Entropy of a three-state model with exclusions up to second neighbours on the square lattice

Each site of the infinite square lattice is in one of the states a, b, c. Nearest neighbours may not form the pairs bb, bc or cc, and diagonal neighbours may not form the pair bb, in either order. All allowed configurations have weight 1. Bound κ = lim Z^(1/N), where Z sums these weights on a rectangle of N sites with free boundaries. The entropy per site is ln κ.

Bounds are rounded outwards (lower ones down, upper ones up). Gaps and percentages come from the printed numbers.

Let λₙ and μₙ be the growth factors of Z per row on an open strip and on a cylinder, with rows of n sites. Building Z column by column instead uses a matrix S that is symmetric, because the weights are mirror symmetric. Rayleigh's principle for S, with half of a strip as trial vector, gives κ^(n−m) ≥ λₙ/λₘ for odd m < n, and tr Sⁿ gives κⁿ ≤ μₙ for even n (Calkin–Wilf).

Each growth factor is the top eigenvalue of a transfer matrix T. Rows equivalent under spatial symmetry form one class, as do those joined by a slash, which continue alike. Entry (i, j) sums the weights of all rows of class j that can follow one of class i. Rows that are forbidden, or that nothing can follow, are left out.

Strip of 1, on a, b, c: T = [1 1 1; 1 0 0; 1 0 0], so λ₁ = 2.
Strip of 2, on aa, ab, ac: T = [1 2 2; 1 0 1; 1 1 1] has the characteristic factor x² − 3x − 1, so λ₂ = (3 + √13)/2 ≈ 3.3028. Closing it changes nothing, so μ₂ = λ₂.
Strip of 3, on aaa, aab, aac, aba, aca, bab/bac, cac: T = [1 2 2 1 1 3 1; 1 1 1 0 1 0 0; 1 1 1 1 1 0 0; 1 0 2 0 0 0 1; 1 2 2 0 0 3 1; 1 0 0 0 1 0 0; 1 0 0 1 1 0 0] maps (38, 19, 22, 17, 30, 12, 15) to (218, 109, 126, 97, 171, 68, 85), so 68/12 ≤ λ₃ ≤ 109/19. Numerically, λ₃ ≈ 5.7174.
Cylinder of 3, on aaa, aab, aac: T = [1 3 3; 1 0 2; 1 2 2] has the characteristic factor x³ − 3x² − 8x − 2, so μ₃ ≈ 4.7664.
Strip of 4, on aaaa, aaab, aaac, aaba, aaca, abab/abac, acab, acac, baab, baac, caac: T = [1 2 2 2 2 4 2 2 1 2 1; 1 1 1 1 2 0 1 1 0 0 0; 1 1 1 2 2 2 1 1 0 0 0; 1 1 2 0 1 0 0 1 0 1 1; 1 2 2 1 1 2 1 1 1 2 1; 1 0 1 0 1 0 0 1 0 0 0; 1 1 1 0 1 0 1 1 0 0 0; 1 1 1 1 1 2 1 1 0 0 0; 1 0 0 0 2 0 0 0 0 0 0; 1 0 0 1 2 0 0 0 0 0 0; 1 0 0 2 2 0 0 0 0 0 0] maps (59, 30, 36, 28, 43, 17, 23, 29, 15, 18, 21) to (577, 291, 353, 272, 420, 167, 220, 282, 145, 173, 201), so 220/23 ≤ λ₄ ≤ 167/17. Numerically, λ₄ ≈ 9.7409.
Cylinder of 4, on aaaa, aaab, aaac, abab/abac, acac: T = [1 4 4 6 2; 1 1 3 0 1; 1 3 3 3 1; 1 0 2 0 1; 1 2 2 3 1] maps (45, 21, 31, 15, 25) to (393, 184, 271, 132, 219), so 393/45 ≤ μ₄ ≤ 132/15. Numerically, μ₄ ≈ 8.7536.
Cylinder of 6, on aaaaaa, aaaaab, aaaaac, aaabab, aaabac, aaacac, aabaab, aabaac, aacaac, ababab/ababac, abacac, acacac: T = [1 6 6 6 12 6 3 6 3 8 6 2; 1 3 5 1 4 4 0 2 2 0 1 1; 1 5 5 4 8 4 2 4 2 4 3 1; 1 1 4 0 0 3 0 1 1 0 0 1; 1 2 4 0 2 3 0 1 1 0 1 1; 1 4 4 3 6 3 1 2 1 4 3 1; 1 0 4 0 0 2 0 0 2 0 0 0; 1 2 4 1 2 2 0 2 2 0 0 0; 1 4 4 2 4 2 2 4 2 0 0 0; 1 0 3 0 0 3 0 0 0 0 0 1; 1 1 3 0 2 3 0 0 0 0 1 1; 1 3 3 3 6 3 0 0 0 4 3 1] maps (39, 19, 27, 11, 13, 21, 9, 13, 18, 8, 10, 17) to (980, 467, 686, 277, 332, 529, 225, 326, 445, 200, 255, 430), so 467/19 ≤ μ₆ ≤ 332/13. Numerically, μ₆ ≈ 25.180.

Each eigenvalue lies between a Rayleigh quotient and the largest ratio (Tv)ᵢ/vᵢ of a positive vector (Collatz–Wielandt), and what follows uses those enclosures unrounded, or the exact values. The table takes the best m, and gives the least gap so far in ln κ over the entropy, Δ ≈ 0.537 per site.
n | m | κ ≥ | κ ≤ | gap/Δ | time
2 | 1 | 1.6513 | 1.8174 | 18% | <0.01 s
3 | 1 | 1.6907 | – | 13% | <0.01 s
4 | 3 | 1.7037 | 1.7201 | 1.8% | <0.01 s
5 | 3 | 1.7084 | – | 1.3% | <0.01 s
6 | 5 | 1.7098 | 1.7121 | 0.25% | <0.01 s
7 | 5 | 1.7103 | – | 0.20% | <0.01 s
8 | 7 | 1.71055 | 1.71092 | 0.040% | 0.04 s
9 | 7 | 1.71062 | – | 0.033% | 0.04 s
10 | 9 | 1.710642 | 1.710712 | 0.0076% | 0.7 s
11 | 9 | 1.710651 | – | 0.0066% | 0.6 s
12 | 11 | 1.710653 | 1.710669 | 0.0017% | 8 s

Parity matters here: λ₃/λ₂ = 1.731 exceeds κ and μ₃^(1/3) = 1.683 is below κ. In ln κ, the row n = 4 lies 0.76% of Δ below the best lower bound and 1.0% above the best upper one, whereas the naive λ₄^(1/4) = 1.767 lies 6.0% above the upper.

Altogether 0.5368751 ≤ ln κ ≤ 0.5368846. Averaging each interaction independently, like Pauling, gives κ ≈ 3 × (5/9)² × 64/81 = 0.73160, whose logarithm lies 158% of Δ below the lower bound.